A two-dimensional donor with Rashba and Dresselhaus couplings, in a Zeeman field

In effective atomic units, H = ½p² + 1.25σ_xp_y − 0.75σ_yp_x − σ_z − 1/r, with Pauli matrices σ. The Rashba and Dresselhaus constants are 1 and 0.25, with x along [110]. Enclose E, the lowest level with J_z = L_z + σ_z/2 ≡ −1/2 mod 2, in the 2D continuum.

Bounds, including intermediate ones, are rounded outwards (lower ones down, upper ones up). Gaps and percentages come from the printed numbers.

Without the attraction, H₀ has the lowest band ½p² − √((1.25p_y)² + (0.75p_x)² + 1²). At its minimum the spin makes an angle with the field whose cosine is 0.64, and the energy is E₀ = −1.25²/2 − 1²/3.125 = −1.10125.

Absorbing the coupling into a matrix gauge field costs at most (0.5625 + 1.5625)/2, so the diamagnetic inequality gives E ≥ −2 − 1.0625 − 1 = −4.0625. Giving 0.31p² to the attraction puts its lowest level in this sector, n = 1/2, at −2/0.62. Then the band of H₀ − 0.31p² starts at −1.25²/0.76 − 0.38·1²/3.125 ≥ −2.178. Together, E ≥ −5.404. From above, the trial function e^(−λr) with n, m, spin = 1/2, 0, ↓ has ⟨H⟩ = 0.5λ² − 2λ + 1, and λ = 2 gives E ≤ −1.

To prove E ≥ ε, show that H − ε has no negative eigenvalue. For a share t of the kinetic energy, write H − ε = [t(p² + λ²)/2 − 1/r] + W. The bracket is diagonal in the Sturmians, which are Coulomb functions with the common exponent λ and ⟨1/r⟩ = 1. Its entries are tλn − 1, with n = radial nodes + |m| + ½, so only the first few are negative. If W ≥ 0, then W ≥ WP(PWP)⁻¹PW for any projector P (Aronszajn), and with P on a few Sturmians that leaves a finite matrix. For one function φ, with w = ⟨s, Wφ⟩ on each Sturmian s, the determinant changes sign, so that one negative eigenvalue is lifted, if ⟨φ, Wφ⟩ + Σw²/(tλn − 1) < 0. Sturmians left out of a table have w = 0.

Take t = 0.45, λ = 2.5 and ε = −3.01. Then the band of H₀ − 0.225p² starts at −1.25²/1.1 − 0.55·1²/3.125 ≥ −1.59646. That is at least ε + tλ²/2 = −1.60375, so W ≥ 0. For the single Sturmian φ with n, m, spin = 1/2, 0, ↓,
  Wφ = [0.6875/r − 0.115 + 1.25σ_xp_y − 0.75σ_yp_x − σ_z]φ.
The table has each operator's element between s and φ at λ = 1. By scaling, w is their sum with the weights −0.115/2.5 = −0.046, 1.25, −0.75 and −1/2.5 = −0.4, plus 0.6875 for s = φ.
s (n, m, spin) | overlap | σ_xp_y | σ_yp_x | σ_z | w | tλn − 1 | w²/(tλn − 1)
1/2, 0, ↓ | 1/2 | 0 | 0 | −1/2 | 0.8645 | −0.4375 | −1.708
3/2, 0, ↓ | −1/2 | 0 | 0 | 1/2 | −0.1770 | 0.6875 | 0.04557
3/2, 1, ↑ | 0 | √2/4 | √2/4 | 0 | 0.1768 | 0.6875 | 0.04547
3/2, −1, ↑ | 0 | −√2/4 | √2/4 | 0 | −0.7071 | 0.6875 | 0.7273
The last column and ⟨φ, Wφ⟩ = 0.8645 add up to −0.025 < 0. That lifts the bracket's only negative entry, so E ≥ −3.01.

A mixture φ = Σ c·s does better, at t = 0.48, λ = 2 and ε = −2.67. Then the band of H₀ − 0.24p² starts at −1.25²/1.04 − 0.52·1²/3.125 ≥ −1.66881. That covers ε + tλ²/2 = −1.71. With ⟨X⟩ for ⟨s, Xφ⟩ at λ = 2,
  w = ⟨s, Wφ⟩ = 1.04·n·c + 0.67⟨1⟩ + 1.25⟨σ_xp_y⟩ − 0.75⟨σ_yp_x⟩ − ⟨σ_z⟩.
s (n, m, spin) | c | ⟨1⟩ | ⟨σ_xp_y⟩ | ⟨σ_yp_x⟩ | ⟨σ_z⟩ | w | tλn − 1 | w²/(tλn − 1)
1/2, 0, ↓ | 15 | 3.250 | −2.121 | 1.414 | −3.250 | 9.516 | −0.52 | −174.1
3/2, 0, ↓ | 2 | −2.250 | 0 | 0 | 2.250 | −0.6375 | 0.44 | 0.92
3/2, 1, ↑ | −1 | −0.7500 | 5.303 | 5.303 | −0.7500 | 1.339 | 0.44 | 4.075
3/2, −1, ↑ | 5 | 3.750 | −5.303 | 5.303 | 3.750 | −4.044 | 0.44 | 37.17
5/2, 0, ↓ | 0 | −1.000 | 2.121 | −1.414 | 1.000 | 2.042 | 1.4 | 2.978
5/2, 1, ↑ | 0 | 0.43301 | 1.2247 | 1.2247 | 0.43301 | 0.4695 | 1.4 | 0.16
5/2, −1, ↑ | 0 | −2.165 | −1.225 | 1.225 | −2.165 | −1.736 | 1.4 | 2.153
5/2, 2, ↓ | 0 | 0 | −0.8660 | 0.8660 | 0 | −1.732 | 1.4 | 2.143
5/2, −2, ↓ | 0 | 0 | −4.330 | −4.330 | 0 | −2.165 | 1.4 | 3.348
Here Σ cw = 119.9 and the last column sums to −121.2. Their total is negative, so E ≥ −2.67.

Now P takes all Sturmians with n ≤ N. The upper bound is Rayleigh–Ritz's in the same shells, with its own λ, and both are checked in interval arithmetic.
N | functions | λ | t | lower | upper | gap/binding | seconds, given λ
1/2 | 1 | 2.4 | 0.47 | −3.00 | −1.0 | 1.4 | 0.009
3/2 | 4 | 2 | 0.48 | −2.650 | −2.491 | 0.11 | 0.009
5/2 | 9 | 2 | 0.47 | −2.5860 | −2.566 | 0.014 | 0.009
9/2 | 25 | 2 | 0.469 | −2.579810 | −2.57959 | 1.5e-4 | 0.01
13/2 | 49 | 2 | 0.469 | −2.57974642 | −2.5797441 | 1.6e-6 | 0.02
19/2 | 100 | 2 | 0.46 | −2.5797458015 | −2.5797457999 | 1.1e-9 | 0.02
The binding energy obeys 1.4784957999 ≤ E₀ − E ≤ 1.4784958015, and relative gaps use its lower end. The earlier lower bounds fall short of the best upper one by 100% (diamagnetic inequality), 191% (shared kinetic energy), 29% (one-function projection) and 6.1% (mixture).

Perturbation theory from −2 adds 1 at first order, and −1.0625 (|m| = 1) at second order. Its total, −2.063, is above the best upper bound by 35% of the binding energy.

Keeping only the lowest angular momenta, at N = 9/2 and the same λ, with t searched afresh:
max abs(m) | its weight in ψ at N = 19/2 (uncertified) | lower | upper
0 | 0.5531 | −2.96 | −0.9
1 | 0.4301 | −2.627 | −2.527
2 | 0.0138 | −2.5821 | −2.5727
3 | 0.0029 | −2.58002 | −2.57929

The best Ritz function's moments (uncertified), with the first trial's in brackets, are ⟨1/r⟩ ≈ 3.32 (4.00), ⟨r⟩ ≈ 0.625 (0.500), ⟨σ_xp_y⟩ ≈ −1.37 (0), ⟨σ_yp_x⟩ ≈ 0.525 (0) and ⟨σ_z⟩ ≈ −0.134 (−1.00).

Other levels, bounded the same way:
sector | level | lower | upper | level − E ≥ | ≤
J_z ≡ 1/2 mod 2 | 1 | −3.6608 | −3.6607 | −1.0811 | −1.0809

Varying the Zeeman field:
Zeeman field | E₀ | binding at least | at most
0 | −0.78125 | 2.1817 | 2.1819
0.5 | −0.86125 | 1.8541 | 1.8543
1 | −1.10125 | 1.4784 | 1.4785
2 | −2 | 0.7613 | 0.7614
4 | −4 | 0.3550 | 0.3551